The scattering parameter of the finite-range potential r⁶(1 − r³) in four dimensions, ℓ = 0, bounded by its Born series

In the continuum in four dimensions, H = −∇² + g v(r) (ħ = 1, mass ½), with v(r) = r⁶(1 − r³) for r < 1 and v = 0 beyond. At zero energy and ℓ = 0 the radial function R approaches 1 − a/r². How tightly do N Born terms confine a at g = 800 and g = −40, and what changes with ℓ = 1?

Bounds are rounded outwards (lower ones down, upper ones up), as is the limit on the eigenvalues x, but coefficients in formulas go to the nearest. Percentages, except shares of μ, come from the printed numbers.

Expand R = Σ(−g)ⁿfₙ from the free solution f₀ = 1. Later orders are bounded and solve −fₙ₊₁″ − 3fₙ₊₁′/r = v fₙ with fₙ₊₁′(1) = −2fₙ₊₁(1). Then a = m₀g − m₁g² + m₂g³ − …, with mₙ = fₙ₊₁(1).

v f₀ = r⁶ − r⁹
f₁ = 3/176 − r⁸/80 + r¹¹/143
m₀ = 3/260 ≈ 0.01153846
v f₁ = 3r⁶/176 − 3r⁹/176 − r¹⁴/80 + 223r¹⁷/11440 − r²⁰/143
f₂ = 19431/76510720 − 3r⁸/14080 + 3r¹¹/25168 + r¹⁶/23040 − 223r¹⁹/4564560 + r²²/75504
m₁ = 11/65520 ≈ 0.0001678877
m₂ = 3247/1317388800, m₃ ≈ 3.620616×10⁻⁸, m₄ ≈ 5.318836×10⁻¹⁰, m₅ ≈ 7.813621×10⁻¹², m₆ ≈ 1.147858×10⁻¹³

These are moments of a positive measure μ on the eigenvalues x of the Birman–Schwinger kernel K = √v (−∇²)⁻¹ √v, and a = ∫ g dμ/(1 + gx). Here Tr K = 3/176 ≈ 0.017045, which exceeds each x, so 0 < x < 1/58. For g > −58, Jensen's inequality for dμ shows that (3g/260)/(1 + 11g/756) is below a for repulsion and above it for attraction. For x dμ it gives a ≤ 3g/260 − (11g²/65520)/(1 + 9741g/663520). For (1 − 58x)dμ, whose mean is (m₁ − 58m₂)/(m₀ − 58m₁) = 1699/122720, it gives a ≥ (6962g/761607)/(1 + 1699g/122720) + 0.00239726g/(1 + g/58). With m₀m₂ − m₁² ≈ 2.5286×10⁻¹⁰, m₀m₃ − m₁m₂ ≈ 3.9666×10⁻¹² and m₁m₃ − m₂² ≈ 3.7025×10⁻¹⁵, the two-point Gauss rule sharpens the first formula to (3g/260 + 0.0000131179g²)/(1 + 0.0156871g + 0.0000146427g²). Decimals are shown rounded, while these formulas, the Born sums and the bounds use unrounded ones. The tables use such rules for N moments, fixing nodes at the ends of the range as needed (Radau, Lobatto), and gaps are relative to a as found by direct integration.

At g = 800 the series diverges, its radius being below m₀/m₁ ≈ 68.73:
N | Born sum | lower | upper | gap
1 | 9.231 | 0.623 | 9.24 | 1120%
2 | −98.22 | 0.730 | 1.97 | 161%
3 | 1164 | 0.735 | 0.800 | 8.4%
4 | −13670 | 0.7689 | 0.797 | 3.6%
5 | 160600 | 0.7691 | 0.77050 | 0.18%
6 | −1888000 | 0.770208 | 0.77048 | 0.035%
7 | 2.218×10⁷ | 0.770209 | 0.7702216 | 0.0016%
Direct integration (uncertified) gives 0.7702202, so the upper bound has 95% of the slack at N = 4. The hard sphere's a ≤ 1 beats the upper bound up to N = 2.

At g = −40 the sector has no bound state, since 40 < 58:
N | Born sum | lower | upper | gap
1 | −0.4615 | −1.49 | −0.46 | 93%
2 | −0.7302 | −1.33 | −1.1041 | 20%
3 | −0.8879 | −1.129 | −1.11231 | 1.5%
4 | −0.9806 | −1.11338 | −1.1126613 | 0.065%
5 | −1.035 | −1.1126667 | −1.112662987 | 0.00033%
Direct integration (uncertified) gives −1.112663009, so the four-term sum misses by 12% and the Gauss rule by 0.00015%.

With ℓ = 1, R approaches r − a/r³, R/r = Σ(−g)ⁿfₙ, f₀ = 1 and −fₙ₊₁″ − 5fₙ₊₁′/r = v fₙ with fₙ₊₁′(1) = −4fₙ₊₁(1):
v f₀ = r⁶ − r⁹
f₁ = 3/352 − r⁸/96 + r¹¹/165
m₀ = 1/240 ≈ 0.004166667
v f₁ = 3r⁶/352 − 3r⁹/352 − r¹⁴/96 + 29r¹⁷/1760 − r²⁰/165
f₂ = 1361/23541760 − r⁸/11264 + r¹¹/19360 + r¹⁶/30720 − 29r¹⁹/769120 + r²²/94380
m₁ = 1/38272 ≈ 0.00002612876
m₂ ≈ 1.685321×10⁻⁷, m₃ ≈ 1.090741×10⁻⁹
Now Tr K = 3/352 ≈ 0.0085227, so 0 < x < 1/117. For g > −117, 0.00342412g/(1 + 0.00577731g) + 0.000742550g/(1 + g/117) ≤ a ≤ g/240 − (g²/38272)/(1 + 0.00645006g). At g = 800 that is 0.563 ≤ a ≤ 0.619, around the integrated 0.5951, a gap of 9.4% instead of 8.4%. The Gauss rule (g/240 + 4.03905×10⁻⁶ g²)/(1 + 0.00724028g + 4.95537×10⁻⁶ g²) gives a ≥ 0.5939. Numerically, the largest x is 1/154.4 instead of 1/68.07, and its share of μ 96% instead of 99%.